Ground-state energy in 4 dimensions of matter with the Gaussian core exp(−r²)

Identical classical particles lie in 4 dimensions at mean density 1, with the pair energy v(r) = exp(−r²). Bound e₀, the infimum of the energy per particle e over all periodic configurations, with any cell and any number of particles in it.

Bounds are rounded outwards (lower ones down, upper ones up). Gaps come from the printed bounds, and shares of the slack are rounded so that they add up.

Write v = s + w with s ≥ 0 and ŵ ≥ 0. This Gaussian has v̂(0) = π² = 9.870, more than v(0) = 1, so take w = v and s = 0. Poisson summation gives
e = b + ½ Σ n s(r) + ½ Σ m ŵ(k),
where n is the mean number of partners at distance r, m ≥ 0 is the Bragg intensity at |k| > 0 (1 for each reciprocal vector of a lattice), and transforms use exp(−2πik·x). Both sums are nonnegative, as in Onsager's argument, so e₀ ≥ b = [ŵ(0) − w(0)]/2 ≈ (9.8696044 − 1)/2, which rounds down to 4.43480220.

Crystals, with the nonzero sum taken over all shells and its tail bounded:
crystal | first two r (n) | first two k (m) | ½ Σ m ŵ | e, at most
D₄ | 1.189 (24), 1.682 (24) | 1.189 (24), 1.682 (24) | 0.00010273 | 4.4349050
A₄* | 1.094 (10), 1.34 (20) | 1.156 (20), 1.636 (30) | 0.0001826 | 4.4349848
A₄ | 1.156 (20), 1.636 (30) | 1.094 (10), 1.34 (20) | 0.00036983 | 4.4351721
ℤ⁴ | 1 (8), 1.414 (24) | 1 (8), 1.414 (24) | 0.0020423 | 4.4368445

The sums can't both be small. For any radial Schwartz function g, Σ n g(r) − Σ m ĝ(k) = ĝ(0) − g(0), so g ≤ s and ĝ ≥ −ŵ give Cohn and Kumar's bound e₀ ≥ b + [ĝ(0) − g(0)]/2. One shell, the same in r and k, satisfies this identity for every cubic in x = πr² times e⁻ˣ if x² − 6x + 6 = 0 and n = m = eˣ/(x − 1). The larger root is x = 4.732, so r = 1.2273 and n = 30.42. A cubic can thus gain at most (30.42/2)(0 + 3.451×10⁻⁶), which rounds up to 5.25×10⁻⁵. With x = πr² and y = πk², the transform takes x, x², x³ times e⁻ˣ to 2 − y, 6 − 6y + y², 24 − 36y + 12y² − y³ times e⁻ʸ. So
g = (−0.000783 − 0.000324x + 0.000242x² − (2.94×10⁻⁵)x³) e⁻ˣ has
ĝ = (−0.0006846 − (6.96×10⁻⁵)y − 0.0001108y² + (2.94×10⁻⁵)y³) e⁻ʸ.
Interval arithmetic proves both inequalities for this pair, which gains 4.92×10⁻⁵: e₀ ≥ 4.434851.

Optimized polynomials, verified in the same way. Gaps are relative to the correlation energy, 0.4999, by which the upper bound undercuts the 4.9348 of uncorrelated particles. The shells (uncertified) are the first with a weight over 0.001 in the relaxed optimum, the cheapest n, m ≥ 0 that obey Poisson's formula to that degree. No configuration need have them.
degree | r (n) | k (m) | lower bound | gap | seconds
3 | 1.227 (30.4) | 1.227 (30.4) | 4.4348546 | 0.010% | 0.07
7 | 1.206 (26.9), 1.938 (101) | 1.206 (26.9), 1.937 (101) | 4.4348786 | 0.0053% | 0.08
11 | 1.204 (26.5), 1.904 (83.1) | 1.204 (26.5), 1.904 (83.1) | 4.4348814 | 0.0047% | 0.1
19 | 1.204 (26.4), 1.891 (76.1) | 1.204 (26.4), 1.891 (76.1) | 4.4348823 | 0.0045% | 0.1
31 | 1.204 (26.4), 1.89 (75.7) | 1.204 (26.4), 1.89 (75.7) | 4.4348823 | 0.0045% | 0.2
So 4.4348823 ≤ e₀ ≤ 4.4349050.

On the D₄ crystal, the slack n (s − g)/2 or m (ŵ + ĝ)/2 of the last g is shared as 2.5% at r = 1.189, 28.9% at r = 1.682, 5.5% at r = 2.06, 13.9% at k = 1.189, 42.2% at k = 1.682, 6.3% at k = 2.06 and 0.7% farther out.

With the g of degree 31, Σ n (s − g) is at most twice the gap of 2.27×10⁻⁵ in any configuration at least as good as the best crystal here. For r ≤ 0.95, s − g ≥ 3.6×10⁻⁵, so a particle averages at most 1.3 partners there, where an ideal gas has 4.0.